Which of P, Q, G, T1 and T2 are needed: the valence electrons of BeAl⁻ at 4.35 Å

BeAl⁻, with its nuclei 4.35 Å apart along z. We keep 6 electrons in 8 localized ROHF/cc-pVDZ orbitals of the triplet, and freeze the other 12. Filled in the mean field: 1 = s(Al), 2 = s(Be). Half filled: 3 = px(Al), 4 = py(Al). Empty: 5 = px(Be), 6 = py(Be), 7 = pz(Al), 8 = pz(Be).

H = Σ h_pq E_pq + ½ Σ (pq|rs)(E_pq E_rs − δ_qr E_ps), where E_pq = a_p†a_q + b_p†b_q, and a and b annihilate up and down electrons. Our bounds are for this finite model, defined by these rounded integrals, with h_pq = h_qp, (pq|rs) = (qp|rs) = (rs|pq) and all others zero. Repulsion integrals under 3 were replaced by their mean field. All energies are in millihartree.
h11 = −1242, h22 = −1007, h33 = −945, h44 = −945, h55 = −872, h66 = −872, h77 = −1022, h88 = −902, h12 = −10, h17 = 50, h18 = 17, h27 = 11, h28 = −74, h35 = 14, h46 = 14, h78 = 22
(11|11) = 331, (11|22) = 119, (11|33) = 272, (11|44) = 272, (11|55) = 123, (11|66) = 123, (11|77) = 310, (11|88) = 131, (22|22) = 342, (22|33) = 117, (22|44) = 117, (22|55) = 335, (22|66) = 335, (22|77) = 125, (22|88) = 341, (33|33) = 256, (33|44) = 228, (33|55) = 123, (33|66) = 120, (33|77) = 250, (33|88) = 127, (44|44) = 256, (44|55) = 120, (44|66) = 123, (44|77) = 250, (44|88) = 127, (55|55) = 355, (55|66) = 318, (55|77) = 128, (55|88) = 325, (66|66) = 355, (66|77) = 128, (66|88) = 325, (77|77) = 316, (77|88) = 138, (88|88) = 370
(13|13) = 54, (14|14) = 54, (17|17) = 68, (25|25) = 71, (26|26) = 71, (28|28) = 72, (34|34) = 14, (35|35) = 8, (37|37) = 15, (46|46) = 8, (47|47) = 15, (56|56) = 18, (58|58) = 19, (68|68) = 19
(11|18) = −16, (11|27) = −8, (11|28) = 21, (11|35) = −26, (11|46) = −26, (11|78) = 3, (22|17) = −22, (22|18) = 12, (22|27) = 14, (22|28) = −4, (22|35) = 27, (22|46) = 27, (22|78) = 3, (33|17) = −3, (33|18) = −11, (33|27) = −6, (33|28) = 19, (33|35) = −22, (33|46) = −18, (44|17) = −3, (44|18) = −11, (44|27) = −6, (44|28) = 19, (44|35) = −18, (44|46) = −22, (55|17) = −21, (55|18) = 10, (55|27) = 14, (55|28) = 4, (55|35) = 28, (55|46) = 24, (55|78) = 4, (66|17) = −21, (66|18) = 10, (66|27) = 14, (66|28) = 4, (66|35) = 24, (66|46) = 28, (66|78) = 4, (77|18) = −13, (77|27) = −9, (77|28) = 24, (77|35) = −21, (77|46) = −21, (77|78) = 3, (88|17) = −27, (88|18) = 13, (88|27) = 13, (88|28) = 11, (88|35) = 25, (88|46) = 25, (88|78) = 4
(12|17) = −3, (12|28) = 4, (13|15) = −9, (13|25) = 4, (13|38) = −3, (13|58) = 3, (14|16) = −9, (14|26) = 4, (14|48) = −3, (14|68) = 3, (17|28) = −8, (17|35) = −4, (17|46) = −4, (18|35) = 4, (18|46) = 4, (23|25) = 9, (24|26) = 9, (25|57) = 6, (25|58) = 4, (26|67) = 6, (26|68) = 4, (35|46) = 6, (38|58) = 3, (48|68) = 3

We want the energy E of the lowest triplet to within 10. In which order should the standard conditions be added, and which make others redundant? The variational 2-RDM (two-electron reduced density matrix) lower bound, or bootstrap, is a semidefinite program. Its unknowns are the one- and two-body moments (expectation values), and it minimizes ⟨H⟩ under conditions that the true state meets. The moments that it finds, the minimizer, need not be those of any state. They can be taken real, and averaged over spin rotations and the changes of orbitals' signs that leave H unchanged. For an open shell, averaging over rotations makes the program smaller but the bound weaker. They obey the sum rules ⟨N⟩ = 6, ⟨E_pq N⟩ = 6⟨E_pq⟩ and ⟨S²⟩ = 2. The usual conditions are ⟨O†O⟩ ≥ 0 for every O that removes two electrons (the P condition), adds two (Q) or moves one (G), and each splits into a singlet and a triplet block by the spin of O. We start with Q alone. We leave aside doublet T2, which is by far the largest block. At each step we try several further conditions, and keep the cheapest that meets the target, or else the cheapest that gains at least three quarters as much as the best.

For orbital 1, say, α1 = a1†a1, β1 = b1†b1, α1′ = 1 − α1, n1 = E11, m1 = 2 − n1, q1 = n1 − 1, S1 is its spin, and z1, s1 and d1 project on zero, single and double occupation. A configuration lists the number of electrons in each orbital. The upper bound comes from a truncated configuration-interaction (CI) trial state, here CI with at most two singly occupied orbitals, at −3627.619. Its main configurations, with their weights rounded down, are 22110000 88.5%, 20112000 3.1%, 20110200 3.1%, 20110002 2.7%, 02110020 2.0%, 20211000 0.08%. We build several such states with the help of full CI, which is affordable here, and pick one with a small error. Full CI also guides the search, by showing how much is left to gain. Numbers are computed in floating point unless they are called proved. Proved bounds are rounded outwards. Unproved energies and gains can be off by 1 in their last digit, as we round them so that they add up. Working uses the printed numbers, an expectation value given without working uses the unrounded moments, and a 0 may be a small number rounded.

Step 1. Q alone gives −7245.262, which leaves a gap of 3617.643. We show a few of the moments, rounded, in units of 10⁻³. We mostly pick ones that differ a lot from the trial state's, or that a test below depends on.
moment | meaning | trial state | minimizer
d7 | pz(Al) doubly occupied | 22 | −3561
d8 | pz(Be) doubly occupied | 28 | −3403
n7 | electrons in pz(Al) | 45 | −2565
n7n8 | electrons in pz(Al) times electrons in pz(Be) | 3 | 22667
S7·S8 | spin correlation of pz(Al) and pz(Be) | 0 | −2045
E71 | an electron from s(Al) to pz(Al) | 0 | −1040
E82 | an electron from s(Be) to pz(Be) | 0 | 1308
Against the trial state, the minimizer changes the terms of H that move no electrons by −3093.12. Among the others, it saves most on moving an electron from s(Be) to pz(Be) (−290.19), then an electron from s(Al) to pz(Al) (−215.96).

To find the numbered tests, we scan thousands of simple inequalities at the minimizer, and pick a few that it breaks, favouring short ones with a large estimated gain.

(1) This tests a diagonal element of P on pz(Be), with u = a8b8.
⟨u†u⟩ = ⟨α8β8⟩ = ⟨d8⟩ = −3403, which is impossible. The trial state gives 28.3.

(2) This tests a diagonal element of G on pz(Al) and pz(Be), with u = b8†a7.
⟨u†u⟩ = ⟨α7β8′⟩ = ⟨½ n7 − ¼ n7n8 + ⅓ S7·S8⟩ = ½(−2565) − ¼(22667) + ⅓(−2045) ≈ −7631, which is impossible. The trial state gives 21.7.

Erdahl's T1 condition is ⟨O†O + OO†⟩ ≥ 0 for any sum O of products of three annihilators. The three-body terms cancel. T2 is like T1, but for products of a creator followed by two annihilators. Doublet or quartet limits O to that spin.
A condition's cost is its number of Lagrange multipliers: one for an equation or inequality, and r(r + 1)/2 for each spin block with r rows, which makes 6304 for P, Q and G. Its least eigenvalue is that of its matrix at the current minimizer, in the moments' units, with a row for each distinct product of operators. Its gain is the rise in the bound when we add it and solve again.
condition | cost | least eigenvalue | gain
singlet P | 666 | −3821 | 1481.081
triplet P | 406 | −1475 | 1558.120
singlet G | 2080 | −19278 | 3505.638
triplet G | 2080 | −9259 | 1344.794
doublet T1 | 14196 | −3878 | 3021.093
quartet T1 | 1596 | −1495 | 1879.667
quartet T2 | 25200 | −9262 | 2977.960
We keep singlet G, and the gap falls to 112.005.

Step 2.
moment | meaning | trial state | minimizer
z2 | s(Be) empty | 94 | 559
S7·S8 | spin correlation of pz(Al) and pz(Be) | 0 | −259
E52² | a pair from s(Be) to px(Be) | −339 | −739
E62² | a pair from s(Be) to py(Be) | −339 | −739
E82² | a pair from s(Be) to pz(Be) | −321 | −765

(3) This tests the amplitude for moving a pair from s(Be) to px(Be) with the P operators u = a5b5, v = a6b6 and w = a2b2.
⟨u†u⟩ = ⟨α5β5⟩ = ⟨d5⟩ = −12, which is already impossible
⟨v†v⟩ = ⟨α6β6⟩ = ⟨d6⟩ = −12, which is already impossible
⟨w†w⟩ = ⟨α2β2⟩ = ⟨1 − m2 + z2⟩ = 1000 − 276 + 559 = 1283
⟨u†v⟩ = ⟨a6†b6†b5a5⟩ = ⟨½ E65²⟩ = ½(0) = 0
⟨u†w⟩ = ⟨a5†b5†b2a2⟩ = ⟨½ E52²⟩ = ½(−739) = −369.5
⟨v†w⟩ = ⟨a6†b6†b2a2⟩ = ⟨½ E62²⟩ = ½(−739) = −369.5
For O = 2u + 2v + w, ⟨O†O⟩ = 4(−12) + 4(−12) + 1283 + 8(0) + 4(−369.5) + 4(−369.5) = −1769, which is impossible. The trial state gives 58.

(4) The spin of py(Be) can couple to s(Be) only while that holds one electron, and S2·S6 is −¾ in a singlet and ¼ in a triplet. So S2·S6 ≥ −¾ s2.
⟨¾ s2 + S2·S6⟩ = ¾(−841) + (−32) ≈ −663, which is impossible. The trial state gives 0.

condition | cost | least eigenvalue | gain
singlet P | 666 | −377 | 62.845
triplet P | 406 | −124 | 7.247
triplet G | 2080 | −475 | 47.433
doublet T1 | 14196 | −383 | 79.421
quartet T1 | 1596 | −183 | 16.426
quartet T2 | 25200 | −617 | 53.389
The last addition has cut the gain of triplet P from 1558.120 to 7.247. We keep singlet P, and the gap falls to 49.160.

Step 3.
moment | meaning | trial state | minimizer
s3 | px(Al) singly occupied | 998 | 712
s4 | py(Al) singly occupied | 998 | 712
z2 | s(Be) empty | 94 | 346
S2·S4 | spin correlation of s(Be) and py(Al) | 0 | 34
E82² | a pair from s(Be) to pz(Be) | −321 | −541

(5) The spin of py(Al) can couple to s(Be) only while that holds one electron. So S2·S4 ≤ ¼ s2.
⟨¼ s2 − S2·S4⟩ = ¼(−533) − 34 ≈ −167, which is impossible. The trial state gives 0.

(6) This tests a diagonal element of T2 on s(Be) and py(Al), with u = b2†a2b4, writing (u,v) for ⟨u†v + vu†⟩.
(u,u) = ⟨α2β2′β4 + α2′β2β4′⟩ = ⟨½ m2 − z2 − ⅔ S2·S4⟩ = ½(159) − 346 − ⅔(34) ≈ −289, which is impossible. The trial state gives 0.

condition | cost | least eigenvalue | gain
triplet P | 406 | −9.9 | 0.096
triplet G | 2080 | −272 | 22.098
doublet T1 | 14196 | −78 | 21.172
quartet T1 | 1596 | −68 | 8.963
quartet T2 | 25200 | −284 | 26.369
We keep triplet G, and the gap falls to 27.062.

Step 4.
moment | meaning | trial state | minimizer
n7 | electrons in pz(Al) | 45 | 262
s3 | px(Al) singly occupied | 998 | 835
z1 | s(Al) empty | 23 | 72
m1n7 | holes in s(Al) times electrons in pz(Al) | 89 | 245
E87 | an electron from pz(Al) to pz(Be) | 0 | −124
Against the trial state, the minimizer changes the terms of H that move no electrons by +30.39. Among the others, it saves most on moving an electron from pz(Al) to pz(Be) (−8.25), then an electron from px(Al) to px(Be) (−7.75), then an electron from py(Al) to py(Be) (−7.75).

T2′ extends T2 by letting each of its two squares add its own single annihilators, on any of the same orbitals, to O.
(7) This tests the spins and occupations of s(Al) and px(Al) with the T2′ operators u = b1†a1b3 and v = α1′a3.
(u,u) = ⟨α1β1′β3 + α1′β1β3′⟩ = ⟨½ m1 − z1 − ⅔ S1·S3⟩ = ½(151) − 72 − ⅔(33) = −18.5, which is already impossible
(v,v) = ⟨α1′α3 + α1′α3′⟩ = ⟨½ m1⟩ = ½(151) = 75.5
(u,v) = ⟨−a1†b3†b1a3⟩ = ⟨⅔ S1·S3⟩ = ⅔(33) = 22
For O = 4u − v, (O,O) = 16(−18.5) + 75.5 − 8(22) = −396.5, which is impossible. The trial state gives 22.9.

(8) X = m1 − q3 − q4 − n7, or 4 less the electrons in s(Al), px(Al), py(Al) and pz(Al), takes integer values, so X² ≥ X.
⟨X⟩ = ⟨m1 − q3 − q4 − n7⟩ = 151 − (−158) − (−158) − 262 = 205
⟨X²⟩ = ⟨2 + m1 + n7 + 2 z1 − s3 − s4 + 2 d7 − 2 m1q3 − 2 m1q4 − 2 m1n7 + 2 q3q4 + 2 q3n7 + 2 q4n7⟩ = 2000 + 151 + 262 + 2(72) − 835 − 835 + 2(37) − 2(15) − 2(15) − 2(245) + 2(−19) + 2(−62) + 2(−62) = 125
⟨½X(X − 1)⟩ = ½(125) − ½(205) = −40, which is impossible. The trial state gives 1.9.

condition | cost | least eigenvalue | gain
triplet P | 406 | −34 | 2.035
doublet T1 | 14196 | −37 | 7.996
quartet T1 | 1596 | −6.8 | 0.071
quartet T2 | 25200 | −39 | 4.281
The last addition has raised the gain of triplet P from 0.096 to 2.035. We keep doublet T1, and the gap falls to 19.066.

Step 5.
moment | meaning | trial state | minimizer
s3 | px(Al) singly occupied | 998 | 788
s4 | py(Al) singly occupied | 998 | 788
z1 | s(Al) empty | 23 | 42
E87 | an electron from pz(Al) to pz(Be) | 0 | −115
E53E64 | electrons from px(Al) to px(Be) and from py(Al) to py(Be) | −14 | −206

(9) This tests the spins and occupations of s(Al), s(Be) and px(Al) with the T2 operators u = b1†a1b3 and v = b2†a2b3.
(u,u) = ⟨α1β1′β3 + α1′β1β3′⟩ = ⟨½ m1 − z1 − ⅔ S1·S3⟩ = ½(89) − 42 − ⅔(13) ≈ −6.2, which is already impossible
(v,v) = ⟨α2β2′β3 + α2′β2β3′⟩ = ⟨½ m2 − z2 − ⅔ S2·S3⟩ = ½(220) − 108 − ⅔(7) ≈ −2.7, which is already impossible
(u,v) = ⟨−a1†b2†b1a2⟩ = ⟨⅔ S1·S2⟩ = ⅔(−1) ≈ −0.7
For O = 3u + v, (O,O) = 9(−6.2) + (−2.7) + 6(−0.7) ≈ −63, which is impossible. The trial state gives 0.

(10) This tests the amplitude for moving two electrons from px(Al) and py(Al) to px(Be) and py(Be) with the P operators u = a5a6 and v = a3a4.
⟨u†u⟩ = ⟨α5α6⟩ = ⟨¼ n5n6 + ⅓ S5·S6⟩ = ¼(10) + ⅓(2) ≈ 3.2
⟨v†v⟩ = ⟨α3α4⟩ = ⟨¼ + ¼ q3 + ¼ q4 + ¼ q3q4 + ⅓ S3·S4⟩ = 250 + ¼(−198) + ¼(−198) + ¼(−27) + ⅓(141) ≈ 191
⟨u†v⟩ = ⟨a5†a6†a4a3⟩ = ⟨⅙ E53E64 − ⅙ E63E54⟩ = ⅙(−206) − ⅙(206) ≈ −69
For O = 4u + v, ⟨O†O⟩ = 16(3.2) + 191 + 8(−69) ≈ −310, which is impossible. The trial state gives 298.

condition | cost | least eigenvalue | gain
triplet P | 406 | −20 | 0.632
quartet T1 | 1596 | 4.0 | 0.000
quartet T2 | 25200 | −12 | 1.120
We keep quartet T2, and the gap falls to 17.946.

We stop here, at our limit of five steps.

The bound falls short of the target.

We are left with singlet Q, triplet Q, singlet G, singlet P, triplet G, doublet T1 and quartet T2, which cost 45294 and leave 17.946. For comparison, P, Q and G leave 25.027, and all nine blocks leave 17.419. Adding all of T2′ to those, at a cost of 164856, would leave 5.942.

For the member of the multiplet with Sz = S, which S₊ annihilates, instead of the average over rotations, P, Q and G alone would cost 18200 and leave an energy gap of 12.664.

For the conditions that we kept, the Lagrange multipliers write H as a constant plus terms with nonnegative expectation values (a sum-of-squares certificate, too long to print). Rounding them and the trial state, checking in exact arithmetic and rounding the result outwards proves −3645.566 ≤ E ≤ −3627.619.
Evaluating the certificate in the trial state shows where the remaining gap is, rounded so as to add up: 1.281 in singlet Q, 12.022 in singlet G, 0.402 in singlet P, 0.006 in triplet G, 3.331 in doublet T1 and 0.904 in quartet T2. The other condition has under 0.001. Full CI gives −3628.602, so 0.983 of the gap is the trial state's own error.